The one-dimensional soft-Coulomb model of [He–H–H]²⁺

Two electrons on a continuous line repel by w(r) = 1/√(r² + 0.5625), in atomic units. Fixed nuclei of charges 2, 1 and 1 at x = −3.5, −0.5 and 3.5 attract each with v(x) = −2/√((x + 3.5)² + 0.5625) − 1/√((x + 0.5)² + 0.5625) − 1/√((x − 3.5)² + 0.5625). E is the lowest singlet, and E′ the lowest triplet. Nuclear repulsion is not included.

Bounds, including those on v, orbital energies and Onsager's cost, are rounded outwards (lower ones down, upper ones up). Gaps and the percentage recovered come from the printed numbers.

Cutting the line at ±10 with Neumann conditions can only lower E, and v ≥ −0.485 outside. With one or two electrons out there, their repulsion dropped and the rest bounded as below, the energy is at least −2.401 − 0.485 = −2.886 or −2 × 0.485 = −0.970. So a lower bound for |x| < 10 holds on the whole line, up to −2.886.

At the nuclei, v(−3.5) = −8/3 − 1/√9.5625 − 1/√49.5625 = −3.132, v(−0.5) = −2/√9.5625 − 4/3 − 1/√16.5625 = −2.226 and v(3.5) = −2/√49.5625 − 1/√16.5625 − 4/3 = −1.863. Inside the cuts, orbitals 1 to 5 have energies of at least −2.401, −1.792, −1.428, −1.277, −0.936. Dropping w gives E ≥ −2 × 2.401 = −4.802.

Onsager: w is positive definite, so the two electrons with countercharges 1.1, 0.5 and 0.1 at −3.5, −0.5 and 3.5 have energy ≥ 0, self-terms included. In place of their repulsion, v becomes −0.9/√((x + 3.5)² + 0.5625) − 0.5/√((x + 0.5)² + 0.5625) − 0.9/√((x − 3.5)² + 0.5625), at a cost of ½(2 + 1.1² + 0.5² + 0.1²)w(0) + 0.55w(3) + 0.05w(4) + 0.11w(7) ≤ 2.520. The new levels inside the cuts give E ≥ −2 × 1.092 − 2.520 = −4.704, recovering 12% of w's effect (about 0.845).

A preliminary trial state gives E ≤ −3.95. Bazley's inequality w ≥ P[P(w + c)⁻¹P]⁻¹P − c holds for any projection P and shift c > 0. If P keeps the orbital products with energy under the cutoff −3.95 + c, all others stay at or above −3.95, and a finite matrix gives the bound. For the orbitals (1,1) alone, ⟨w⟩ ≈ 0.945 would become 1/1.065 − 0.1 ≈ 0.839 at c = 0.1. The cutoff −3.85 keeps (1,1) and (1,2), where 1/(w + 0.1) ≈ [[1.065, −0.208], [−0.208, 1.897]]. From unrounded entries and orbital energies, H becomes [[−3.942, 0.105], [0.105, −3.753]], which gives −3.989. The best trial state's main configurations in the first eight orbitals have these uncertified weights.
orbitals | energy | in that matrix's lowest state | in the best trial state
(1,1) | −2 × 2.401 = −4.802 | 0.8336 | 0.7551
(1,2) | −2.401 − 1.792 = −4.193 | 0.1664 | 0.2032
(1,4) | −2.401 − 1.277 = −3.678 | left out | 0.0145
(2,2) | −2 × 1.792 = −3.584 | left out | 0.0121
(1,3) | −2.401 − 1.428 = −3.829 | left out | 0.0063
(2,4) | −1.792 − 1.277 = −3.069 | left out | 0.0023
(1,5) | −2.401 − 0.936 = −3.337 | left out | 0.0023
all others | – | under 0.0005 | 0.0042

Rayleigh–Ritz with walls at ±10 gives upper bounds, and gaps are relative to w's effect, 0.845.
c | cutoff | Neumann states | lower | upper | gap | time
0.1 | −3.85 | 2 | −3.989 | −3.909 | 9.5% | 50 ms
0.7 | −3.25 | 6 | −3.965 | −3.945 | 2.4% | 50 ms
1.5 | −2.45 | 18 | −3.9593 | −3.9546 | 0.56% | 60 ms
3 | −0.95 | 58 | −3.9579 | −3.9565 | 0.17% | 70 ms
10 | 6.05 | 297 | −3.957407 | −3.957366 | 0.0049% | 0.16 s
30 | 26.05 | 954 | −3.9573984 | −3.9573960 | 0.00028% | 1.7 s
At the fixed cutoff 6.05, c = 0.5 gives −3.957709, c = 5 gives −3.957441, c = 10 gives −3.957407 and c = 11 gives only the omitted states' 6.05 − 11 = −4.95. Altogether −3.9573984 ≤ E ≤ −3.9573960.

The same method encloses the other state.
state | bound without w (inside the cuts) | main orbitals and weight | lower | upper | minus E
lowest triplet | −4.193 | (1,2), 92% | −3.8150836 | −3.8150782 | [0.1423124, 0.1423202]

Moving the three nuclei gives:
spacings | nuclear repulsion | that plus E | E′ − E
2, 3 | 2w(2) + w(3) + 2w(5) = 1.6553 | [−2.84461, −2.84460] | [0.27899, 0.27902]
2.5, 3.5 | 2w(2.5) + w(3.5) + 2w(6) = 1.3764 | [−2.81333, −2.81331] | [0.19973, 0.19976]
3, 4 | 2w(3) + w(4) + 2w(7) = 1.17656804 | [−2.7808304, −2.7808279] | [0.1423124, 0.1423202]
3.5, 4.5 | 2w(3.5) + w(4.5) + 2w(8) = 1.0269 | [−2.75542, −2.75540] | [0.10311, 0.10314]
4.5, 5.5 | 2w(4.5) + w(5.5) + 2w(10) = 0.8180 | [−2.72996, −2.72989] | [0.06296, 0.06304]
The total rises at each step outwards.